Three-index conditions on a few orbitals: HBSeH, (7e, 6o)

The model geometry is planar Cs, with these bond lengths in Å: B–Se 1.88; B–H1 1.20; Se–H2 1.48. Angles: H1–B–Se 125°, H2–Se–B 98°. Dihedral: H1–B–Se–H2 180°. H is the Coulomb Hamiltonian of 7 electrons in the 6 natural orbitals of a ²A′ CASSCF/cc-pVDZ solution, with 17 inner orbitals (13 a′, 4 a″) kept full. This finite model is defined by its integrals in double precision, and its lower bounds say nothing about the continuum.

Orbitals (Cs labels; main atomic weights):
1 (a′): σ(B–Se); Se 4p 68%, Se 4s 11%
2 (a′): σ(B–H1); H1 1s 48%, B 2p 29%
3 (a″): π(B–Se); Se 4p 87%, B 2p 13%
4 (a′): on B; B 2p 71%, B 2s 23%
5 (a″): π*(B–Se); B 2p 61%, Se 4p 12%, non-valence 27%
6 (a′): σ*(B–H1); H1 1s 50%, B 2p 28%

The determinant Φ with occupations |222100⟩ and unpaired spins up lies at −2425.6104 hartree. E is H's lowest doublet eigenvalue, in millihartree (mEh) from there, and −E will be called the correlation energy. On which orbitals must T1 and T2′ be imposed to mend the DQG lower bound?

Energy bounds are rounded outwards (lower ones down, upper ones up). The gaps and percentages that follow come from the printed numbers.

⟨H⟩ is linear in the one- and two-electron density matrices (the moments), so its minimum under conditions that every state obeys is a lower bound, here certified in interval arithmetic. The minimizing moments are called the optimum. With annihilators a, occupations n = a†a and their total N, ⟨B†B⟩ ≥ 0 for any linear combination B of monomials aa (D), a†a† (Q) or a†a (G). For aaa (T1) or a†aa (T2), the three-electron terms cancel in ⟨B†B + BB†⟩ ≥ 0. T2′ is ⟨B†B + CC†⟩ ≥ 0, where C is of type a†aa and B adds single annihilators to it. With S_z = S = 1/2, the sum rules are ⟨X(N↑ − 4)⟩ = ⟨X(N↓ − 3)⟩ = ⟨XS₊⟩ = 0 for X = 1 or a†a.

Full CI (108 ²A′ functions) gives a state Ψ with the leading weights |222100⟩ 0.977, |220120⟩ 0.0076, |202102⟩ 0.0074, |022120⟩ 0.0028, |121210⟩ 0.0017, |221110⟩ 0.0010 and occupations 1.992, 1.983, 1.981, 1.002, 0.024, 0.017. Ψ proves E ≤ −25.4841 and is numerically exact, so a lower bound's gap to that is its own slack. DQG gives E ≥ −26.598 in 0.2 s, a gap of 1.1139 mEh, or 4.4% of the correlation energy.

Restricted to k orbitals, T1 and T2′ are matrices with one row for each operator, or C(2k,3) + 2k C(2k,2) + 2k rows. The DQG optimum, with (uncertified) occupations 1.992, 1.982, 1.980, 1.002, 0.027, 0.018, violates them by over 10⁻⁵ on 3 of the 15 pairs, 18 of the 20 triples and 15 of the 15 quadruples of orbitals. An eigenvalue is the least value of a condition's mean square over B with coefficients of norm 1. Each line below adds the conditions on one of the most violated sets to DQG, or on all sets of a size at once, as separate matrices.
orbitals | rows | lowest eigenvalue | E ≥ | DQG gap closed
{1,2} | 32 | −0.00046 | −26.589 | 0.8%
{2,4} | 32 | −0.00041 | −26.592 | 0.5%
{1,2,6} | 116 | −0.00085 | −26.482 | 10%
{2,4,6} | 116 | −0.00076 | −26.442 | 14%
{1,2,4} | 116 | −0.00071 | −26.564 | 3.1%
{2,3,5,6} | 288 | −0.0021 | −26.270 | 29%
{1,2,4,6} | 288 | −0.0016 | −26.006 | 53%
{1,2,3,6} | 288 | −0.0011 | −26.401 | 18%
{1,2,5,6} | 288 | −0.0010 | −26.403 | 18%
all pairs | 480 | – | −26.567 | 2.8%
all triples | 2320 | – | −26.304 | 26%
all quadruples | 4320 | – | −25.820 | 70%

Now grow the best of those quadruples, 1 [σ(B–Se)], 2 [σ(B–H1)], 4 [on B] and 6 [σ*(B–H1)], by adding each time the orbital that exposes the lowest eigenvalue. The DQG optimum violates T1 on the set. For B = a₆↓a₄↓a₂↓ (braces are anticommutators), {B†, B} = n₂↓n₄↓n₆↓ + (1−n₂↓)(1−n₄↓)(1−n₆↓) = 1 − n₂↓ − n₄↓ − n₆↓ + n₂↓n₄↓ + n₂↓n₆↓ + n₄↓n₆↓ has the mean 0.0001 in Ψ, but −0.0005 in that optimum.
The DQG optimum violates T2′ on the set. Take B₁ = a†₄↓a₆↑a₄↑ and B₂ = a†₄↓a₆↑a₂↑.
rounded mean of | Ψ | DQG
{B₁†, B₁} = n₄↑(1−n₄↓)n₆↑ + (1−n₄↑)n₄↓(1−n₆↑) = n₄↓ − n₄↑n₄↓ + n₄↑n₆↑ − n₄↓n₆↑ | 0.0084 | 0.0080
{B₂†, B₂} = n₂↑(1−n₄↓)n₆↑ + (1−n₂↑)n₄↓(1−n₆↑) | 0.0005 | −0.0001
{B₁†, B₂} = [(1−n₄↓)n₆↑ − n₄↓(1−n₆↑)]a†₄↑a₂↑ = −(n₄↓ − n₆↑)a†₄↑a₂↑ | 0.0019 | 0.0018
The last column's −0.0001 for B₂ is already impossible, and the cross term makes it worse. For B = B₁ − 3B₂, ⟨B†B + BB†⟩ = 0.0080 − 9×0.0001 − 6×0.0018 = −0.0037, against 0.0015 in Ψ. With 288 rows on {1,2,4,6} (0.4 s), E ≥ −26.006: 53% of the DQG gap is closed.

Adding orbital 3 or 5 would expose an eigenvalue of −0.00067 or −0.00043, so 3 [π(B–Se)] is next. The previous optimum violates T1 on the enlarged set. Take B₁ = a₆↑a₃↓a₃↑ and B₂ = a₆↑a₂↓a₂↑.
rounded mean of | Ψ | optimum
{B₁†, B₁} = n₃↑n₃↓n₆↑ + (1−n₃↑)(1−n₃↓)(1−n₆↑) = 1 − n₃↑ − n₃↓ − n₆↑ + n₃↑n₃↓ + n₃↑n₆↑ + n₃↓n₆↑ | 0.016262 | 0.015406
{B₂†, B₂} = n₂↑n₂↓n₆↑ + (1−n₂↑)(1−n₂↓)(1−n₆↑) | 0.000111 | 0.000145
{B₁†, B₂} = [n₆↑ + (1−n₆↑)]a†₃↑a†₃↓a₂↓a₂↑ = a†₃↑a†₃↓a₂↓a₂↑ | 0.000657 | 0.001573
In the last column the cross term's size exceeds the Cauchy–Schwarz limit √(0.015406×0.000145) = 0.001495. For B = B₁ − 9B₂, ⟨B†B + BB†⟩ = 0.015406 + 81×0.000145 − 18×0.001573 = −0.001163, against 0.013427 in Ψ.
The previous optimum violates T2′ on the enlarged set. Take B₁ = a†₂↑a₆↑a₃↓, B₂ = a†₁↑a₆↑a₃↓, B₃ = a†₃↑a₆↑a₁↓ and B₄ = a†₃↑a₆↑a₂↓.
rounded mean of | Ψ | optimum
{B₁†, B₁} = (1−n₂↑)n₃↓n₆↑ + n₂↑(1−n₃↓)(1−n₆↑) = n₂↑ − n₂↑n₃↓ − n₂↑n₆↑ + n₃↓n₆↑ | 0.01712 | 0.01621
{B₂†, B₂} = (1−n₁↑)n₃↓n₆↑ + n₁↑(1−n₃↓)(1−n₆↑) | 0.00913 | 0.00882
{B₃†, B₃} = n₁↓(1−n₃↑)n₆↑ + (1−n₁↓)n₃↑(1−n₆↑) | 0.00349 | 0.00364
{B₄†, B₄} = n₂↓(1−n₃↑)n₆↑ + (1−n₂↓)n₃↑(1−n₆↑) | 0.00028 | 0.00014
{B₁†, B₂} = −[n₃↓n₆↑ − (1−n₃↓)(1−n₆↑)]a†₁↑a₂↑ = (1 − n₃↓ − n₆↑)a†₁↑a₂↑ | −0.00046 | −0.00054
{B₁†, B₃} = [n₆↑ + (1−n₆↑)]a†₃↑a†₃↓a₂↑a₁↓ = a†₃↑a†₃↓a₂↑a₁↓ | −0.00051 | −0.00061
{B₁†, B₄} = −[n₆↑ + (1−n₆↑)]a†₃↑a†₃↓a₂↓a₂↑ = −a†₃↑a†₃↓a₂↓a₂↑ | −0.00066 | −0.00157
{B₂†, B₃} = −[n₆↑ + (1−n₆↑)]a†₃↑a†₃↓a₁↓a₁↑ = −a†₃↑a†₃↓a₁↓a₁↑ | −0.00461 | −0.00463
{B₂†, B₄} = −[n₆↑ + (1−n₆↑)]a†₃↑a†₃↓a₂↓a₁↑ = −a†₃↑a†₃↓a₂↓a₁↑ | −0.00049 | −0.00050
{B₃†, B₄} = [(1−n₃↑)n₆↑ − n₃↑(1−n₆↑)]a†₁↓a₂↓ = −(n₃↑ − n₆↑)a†₁↓a₂↓ | 0.00030 | −0.00018
For B = B₁ + B₂ + 2B₃ + 6B₄, the last column gives ⟨B†B + BB†⟩ = 0.01621 + 0.00882 + 4×0.00364 + 36×0.00014 − 2×0.00054 − 4×0.00061 − 12×0.00157 − 4×0.00463 − 12×0.00050 − 24×0.00018 = −0.00657, against 0.02229 in Ψ. With 580 rows on {1,2,3,4,6} (0.6 s), E ≥ −25.873: 65% of the DQG gap is closed.

Orbital 5 [π*(B–Se)] comes last. The previous optimum violates T1 on the enlarged set. Take B₁ = a₄↓a₂↓a₁↓ and B₂ = a₅↓a₃↓a₁↓.
rounded mean of | Ψ | optimum
{B₁†, B₁} = n₁↓n₂↓n₄↓ + (1−n₁↓)(1−n₂↓)(1−n₄↓) = 1 − n₁↓ − n₂↓ − n₄↓ + n₁↓n₂↓ + n₁↓n₄↓ + n₂↓n₄↓ | 0.00086 | 0.00091
{B₂†, B₂} = n₁↓n₃↓n₅↓ + (1−n₁↓)(1−n₃↓)(1−n₅↓) | 0.00014 | 0.00003
{B₁†, B₂} = [n₁↓ + (1−n₁↓)]a†₂↓a†₄↓a₅↓a₃↓ = a†₂↓a†₄↓a₅↓a₃↓ | −0.00023 | −0.00047
In the last column the cross term's size exceeds the Cauchy–Schwarz limit √(0.00091×0.00003) = 0.00017. For B = B₁ + 2B₂, ⟨B†B + BB†⟩ = 0.00091 + 4×0.00003 − 4×0.00047 = −0.00085, against 0.00050 in Ψ.
The previous optimum violates T2′ on the enlarged set. Take B₁ = a†₃↑a₂↓a₂↑, B₂ = a†₅↑a₆↑a₂↓ and B₃ = a†₅↓a₆↓a₂↓.
rounded mean of | Ψ | optimum
{B₁†, B₁} = n₂↑n₂↓(1−n₃↑) + (1−n₂↑)(1−n₂↓)n₃↑ = n₃↑ + n₂↑n₂↓ − n₂↑n₃↑ − n₂↓n₃↑ | 0.01688 | 0.01604
{B₂†, B₂} = n₂↓(1−n₅↑)n₆↑ + (1−n₂↓)n₅↑(1−n₆↑) | 0.00049 | 0.00054
{B₃†, B₃} = n₂↓(1−n₅↓)n₆↓ + (1−n₂↓)n₅↓(1−n₆↓) | 0.00022 | 0.00052
{B₁†, B₂} = −[n₂↓ + (1−n₂↓)]a†₂↑a†₅↑a₆↑a₃↑ = −a†₂↑a†₅↑a₆↑a₃↑ | −0.00213 | −0.00312
{B₁†, B₃} = −[n₂↓ + (1−n₂↓)]a†₂↑a†₅↓a₆↓a₃↑ = −a†₂↑a†₅↓a₆↓a₃↑ | −0.00099 | −0.00214
{B₂†, B₃} = −[n₂↓ + (1−n₂↓)]a†₅↓a†₆↑a₆↓a₅↑ = −a†₅↓a†₆↑a₆↓a₅↑ | 0.00013 | 0.00010
For B = B₁ + 3B₂ + 2B₃, the last column gives ⟨B†B + BB†⟩ = 0.01604 + 9×0.00054 + 4×0.00052 − 6×0.00312 − 4×0.00214 + 12×0.00010 = −0.00310, against 0.00699 in Ψ. With 1,024 rows on {1,2,3,4,5,6} (1.9 s), E ≥ −25.4890: 99.6% of the DQG gap is closed, and 0.0049 mEh (0.019% of the correlation energy) is left.

Leaving one orbital out loses part of the full gain, from DQG to T1 and T2′ on all orbitals:
orbital | occupation in Ψ | E ≥ | share of the full gain lost
1 [σ(B–Se)] | 1.992 | −25.905 | 38%
2 [σ(B–H1)] | 1.983 | −26.398 | 82%
3 [π(B–Se)] | 1.981 | −25.860 | 33%
4 [on B] | 1.002 | −26.004 | 46%
5 [π*(B–Se)] | 0.024 | −25.873 | 35%
6 [σ*(B–H1)] | 0.017 | −26.217 | 66%

So 4 of the 6 orbitals, with 28% of the rows, bring 53% of what all 6 gain.